Gap between bands 1 and 2 of a Dirac cone in a hexagonal superlattice with plane group p3m1

In the infinite plane, H = σ·p + U + mσz with p = −i∇ and

U = −0.1 C₂
m = 0.5 − 0.2 C₁
C₁ = sin x − sin y − sin(x − y)
C₂ = cos(2x − y) + cos(x − 2y) + cos(x + y)

The coordinates are the phases of the reciprocal basis vectors b₁ and b₂, the second anticlockwise of the first, and energies are in units of ħ|b₁| times the cone's velocity. Reciprocal vectors G = (h, j) have integer entries, and |G|² = h² + hj + j². Number the bands in order as …, −1, 1, …, continuing from the bare cones. Bound Δ = min E₂(k) − max E₁(k).

Bounds, including those on ‖W‖ and |k| below, are rounded outwards (lower ones down, upper ones up). Percentages and bounds on Δ come from the printed numbers.

Subdivision bounds the two entries of W = U + mσz: −0.32 ≤ 0.5 − 0.2 C₁ − 0.1 C₂ ≤ 0.83 and −1.32 ≤ −0.5 + 0.2 C₁ − 0.1 C₂ ≤ −0.17. So ‖W‖ ≤ 1.32.

H has no lowest level, so a truncated matrix A gives no bound by itself. In the window |E| < 1.2, and for |k| ≤ 0.578, an omitted wave keeps a margin d = |G| − 0.578 − 1.32 − 1.2. If every d is positive, the omitted block of H − E has an inverse between ±1/d, even while W is being switched on. So by the Schur complement, with N states kept, bands 1 and 2 lie between levels N/2 + 1 and N/2 + 2 of A − R and the same levels of A + R, where R = Σ W|p⟩⟨p|W/d over the omitted states. A bound counts only if it falls inside the window. Where a coarse search puts the edges:

states | least d | E₁ at K′, in A | certified | E₂ at K′, in A | certified
14 | (√3 − 0.578) − 2.52 ≈ −1.37 | 0.6069 | no bound | 0.7388 | no bound
38 | (√7 − 0.578) − 2.52 ≈ −0.45 | 0.6003 | no bound | 0.7377 | no bound
86 | (√13 − 0.578) − 2.52 ≈ 0.51 | 0.59922 | [0.59915, 0.59930] | 0.73625 | [0.73618, 0.73631]

In A, E₁ is too high with 14 or 38 states, and E₂ is too high with 14 or 38 states. The lattice's symmetries, with the spin turned to match and time reversed for each reflection, leave 1/6 of the zone, a triangle with corners Γ = (0, 0), K′ = (2/3, −1/3) and K = (1/3, 1/3).

k | bare cones | E₁ | E₂
Γ | 0, 1.00 | [0.444, 0.445] | [0.987, 0.989]
(1/2, 0) | 0.50, 0.50 | [0.571, 0.572] | [0.757, 0.758]
K | 0.58, 0.58 | [0.587, 0.588] | [0.779, 0.780]
K′ | 0.58, 0.58 | [0.599, 0.600] | [0.736, 0.737]

A is affine in k. On a triangle, the top Ritz value of A + R in the centre's states up to band 1 is convex, and so greatest at a corner. Six triangles give E₁ ≤ 0.632:

corners | top Ritz value there
Γ, (1/3, −1/6), (1/6, 1/6) | 0.449, 0.516, 0.516
(1/6, 1/6), (1/3, −1/6), (1/3, 1/12) | 0.513, 0.517, 0.552
(1/6, 1/6), (1/3, 1/12), K | 0.524, 0.550, 0.628
(1/3, −1/6), (1/2, 0), (1/3, 1/12) | 0.525, 0.597, 0.548
(1/3, −1/6), K′, (1/2, 0) | 0.537, 0.632, 0.592
(1/3, 1/12), (1/2, 0), K | 0.560, 0.580, 0.613

For E₂, add to A − R a large multiple of the projector on the centre's states up to band 1. By its rank, the least eigenvalue is still at most the level that bounds E₂. That is concave, and so least at a corner. Six triangles give E₂ ≥ 0.715:

corners | least eigenvalue there
Γ, (1/3, −1/6), (1/6, 1/6) | 0.979, 0.829, 0.843
(1/6, 1/6), (1/3, −1/6), (1/3, 1/12) | 0.848, 0.826, 0.790
(1/6, 1/6), (1/3, 1/12), K | 0.838, 0.792, 0.742
(1/3, −1/6), (1/2, −1/4), (1/2, 0) | 0.826, 0.759, 0.719
(1/3, −1/6), (1/2, 0), K | 0.793, 0.741, 0.728
(1/2, −1/4), K′, (1/2, 0) | 0.753, 0.715, 0.734

Conversely, E₁ ≥ 0.59915 at K′ and E₂ ≤ 0.73631 there too, so Δ ≤ 0.13716. The slack is the distance to that, as a share of its size. Now bisect the worst cell repeatedly, each half keeping its parent's bound if that is better.

triangles | max E₁ ≤ | min E₂ ≥ | Δ ≥ | slack | time
6 + 6 | 0.632 | 0.715 | 0.083 | 39% | 0.2 s
24 + 24 | 0.59931 | 0.73617 | 0.13686 | 0.22% | 0.8 s

So 0.13686 ≤ Δ ≤ 0.13716. Discarding the cells whose bounds rule them out puts the maximum within 0.037 of K′ and the minimum within 0.073 of K′, up to symmetry.